Casimir bounds for Cu₁₁ as an 11-site fragment of the face-centred cubic lattice

All 11 sites are Cu²⁺ (s = 1/2). H = Σ J Sᵢ·Sⱼ over 22 bonds (model values, cm⁻¹):
J = 40 on 1–5, 1–6, 2–5, 2–7, 3–6, 3–8, 4–7, 4–8, 5–6, 5–7, 5–9, 5–10, 6–8, 6–10, 6–11, 7–8, 7–9, 7–10, 8–10, 8–11, 9–10, 10–11
Bound E₀, the lowest of its 2048 energies, by splitting H into solvable pieces.

Bounds are rounded outwards (lower ones down, upper ones up). Gaps, the slack and its shares come from the printed numbers.

If H is a sum of pieces, E₀ is at least the sum of their lowest eigenvalues. S(A) sums the spins on the sites A, so S(A)² = Σ s(s+1) + 2Σ Sᵢ·Sⱼ. Two such spins of sizes a and b, coupled to c (written a ⊗ b → c), have S(A)·S(B) = [c(c+1) − a(a+1) − b(b+1)]/2. Images are under the 4 symmetries generated by (2 3)(5 6)(7 8)(9 11) and (1 4)(5 7)(6 8).

Minimizing each bond, E₀ ≥ −22×40×(1/2)×(1/2 + 1) = −660. That would need S₅·S(1,2,6,7,9,10) = −6×0.75 = −4.5, below its minimum −2.

A star is a site with some of its neighbours. A linear program shares the couplings among stars:
  20 S₅·S(1,2,6,7,9,10) ≥ −20×(1/2)×(3 + 1) = −40; likewise S₆·S(1,3,5,8,10,11), S₇·S(2,4,5,8,9,10) and S₈·S(3,4,6,7,10,11)
  20 S₅·S(1,2,9,10) ≥ −20×(1/2)×(2 + 1) = −30; likewise S₆·S(1,3,10,11), S₇·S(2,4,9,10) and S₈·S(3,4,10,11)
  40 S₁₀·S(9,11) ≥ −40×(1/2)×(1 + 1) = −40
Pairs in several pieces get their full J: 2×20 = 40 on 1–5, 2–5, 5–6, 5–7, 5–9, 5–10 (and pairs equivalent by symmetry). So E₀ ≥ −4×40 − 4×30 − 40 = −320. No weights do better: ⟨Sᵢ·Sⱼ⟩ = −0.5 on 1–5, 1–6, 4–7, 4–8, 9–10, 10–11; −0.375 on 2–5, 2–7, 3–6, 3–8, 5–9, 6–11, 7–9, 8–11; −0.25 on 5–6, 5–7, 5–10, 6–8, 6–10, 7–8, 7–10, 8–10 obeys all such inequalities at this energy. But it makes S(1,5,6)² = 2.25 + 2×(−2×0.5 − 0.25) = −0.25, below its minimum 0.75.

Adding triangles and tetrahedra:
  10 S₅·S(1,2,9,10) ≥ −10×(1/2)×(2 + 1) = −15; likewise S₆·S(1,3,10,11), S₇·S(2,4,9,10) and S₈·S(3,4,10,11)
  15 S(1,5,6)² ≥ 15×(1/2)×(3/2) = 11.25; likewise S(4,7,8)²
  15 S(2,5,7)² ≥ 15×(1/2)×(3/2) = 11.25; likewise S(3,6,8)²
  5 S(5,6,10)² ≥ 5×(1/2)×(3/2) = 3.75; likewise S(7,8,10)²
  5 S(5,7,9)² ≥ 5×(1/2)×(3/2) = 3.75; likewise S(6,8,11)²
  10 S(5,9,10)² ≥ 10×(1/2)×(3/2) = 7.5; likewise S(6,10,11)², S(7,9,10)² and S(8,10,11)²
Pairs in several pieces get their full J: 30 + 10 = 40 on 1–5, 2–5, 5–6, 5–7; 20 + 2×10 = 40 on 5–9, 5–10; 2×20 = 40 on 9–10 (and pairs equivalent by symmetry). Subtract the squares' s(s+1) terms, 360×0.75 = 270. So E₀ ≥ −4×15 + 2×11.25 + 2×11.25 + 2×3.75 + 2×3.75 + 4×7.5 − 270 = −240. Bicliques such as S(5,7)·S(2,9,10) gain nothing.

S(A)², S(B)² and S(A)·S(B) commute, so mixed pieces are solvable too, bonded or not:
  40 S(2,9)·S(5,7,10) + 20 S(5,7,10)² is least at 1 ⊗ 3/2 → 1/2: 40×(−2.5) + 20×3.75 = −25 [2 images]
  20 S(1,5,6)² ≥ 20×(1/2)×(3/2) = 15; likewise S(4,7,8)²
  −40 S₂·S₁₀ ≥ −40×(1/2)×(1/2) = −10; likewise S₃·S₁₀
Pairs in several pieces get their full J: 40 − 40 = 0 on 2–10 (and pairs equivalent by symmetry). Subtract the squares' s(s+1) terms, 240×0.75 = 180. So E₀ ≥ −2×25 + 2×15 − 2×10 − 180 = −220.

Any state's mean energy bounds E₀ from above. A collinear state with 5, 6, 7, 8 down frustrates 5–6, 5–7, 6–8, 7–8, 9–10, 10–11 and gives −16×10 + 6×10 = −100. In a coupled state Sᵢ acts as gᵢS(A) (projection theorem), with g = 1 at first. Joining A to B adds the energy K times the product S(A)·S(B), where K = Σ J gᵢgⱼ over the bonds between them:
  Align S(2,4) to 1: g = 1/2.
  Align S(3,11) to 1: g = 1/2.
  Align S(6,8) to 1: g = 1/2, inner bonds 40×0.25 = 10.
  S₁ with S₅, 1/2 ⊗ 1/2 → 0: product (0 − 0.75 − 0.75)/2 = −0.75, K = 40, energy −30.
  S₉ with S₁₀, 1/2 ⊗ 1/2 → 0: product (0 − 0.75 − 0.75)/2 = −0.75, K = 40, energy −30.
  S(2,4) with S₇, 1 ⊗ 1/2 → 1/2: product (0.75 − 2 − 0.75)/2 = −1, K = 2×40×(1/2) = 40, energy −40.
  S(3,11) with S(6,8), 1 ⊗ 1 → 0: product (0 − 2 − 2)/2 = −2, K = 4×40×(1/2)×(1/2) = 40, energy −80.
So E₀ ≤ 10 − 2×30 − 40 − 80 = −170, with S = 1/2 carried by S(2,4,7).

method | certified E₀ | relative gap to −187.50
22 bonds | ≥ −660.00 | 252%
+ 297 stars | ≥ −320.00 | 71%
+ 16 triangles and tetrahedra | ≥ −240.00 | 28%
+ 29 bicliques | ≥ −240.00 | 28%
6 pieces as above | ≥ −220.00 | 17%
SDP, ⟨O†O⟩ ≥ 0 for O linear in the spins (20 moments, <0.1 s) | ≥ −318.33 | 70%
SDP, O quadratic (296 moments, 0.1 s) | ≥ −195.54 | 4.3%
collinear | ≤ −100.00 | 47%
coupled | ≤ −170.00 | 9.3%
diagonalization (blocks ≤ 165, <0.1 s) | −187.51 to −187.50 | 0

Uncertified ⟨Sᵢ·Sⱼ⟩, averaged over images, in the ground state (coupled state in brackets): −0.322 (−0.313) on 1–5, −0.386 (−0.375) on 2–5, 0.055 (0.000) on 5–6, 0.198 (0.125) on 5–7, −0.397 (−0.250) on 5–9, −0.279 (0.000) on 5–10, 0.171 (−0.375) on 9–10. The last split's slack, −187.5 + 220 = 32.5, divides among its pieces by how far their means in that state (from unrounded correlations) exceed their minima:
piece | mean | minimum | share with images
40 S(2,9)·S(5,7,10) + 20 S(5,7,10)² | −17.2 | −25 | 48%
20 S(1,5,6)² | 21.46 | 15 | 40%
−40 S₂·S₁₀ | −8.0 | −10 | 12%

Diagonalization finds S = 3/2 for the ground state, not the coupled state's 1/2. It puts other total spins, led by 1/2, above −186.28, so at least 1.22 cm⁻¹ higher.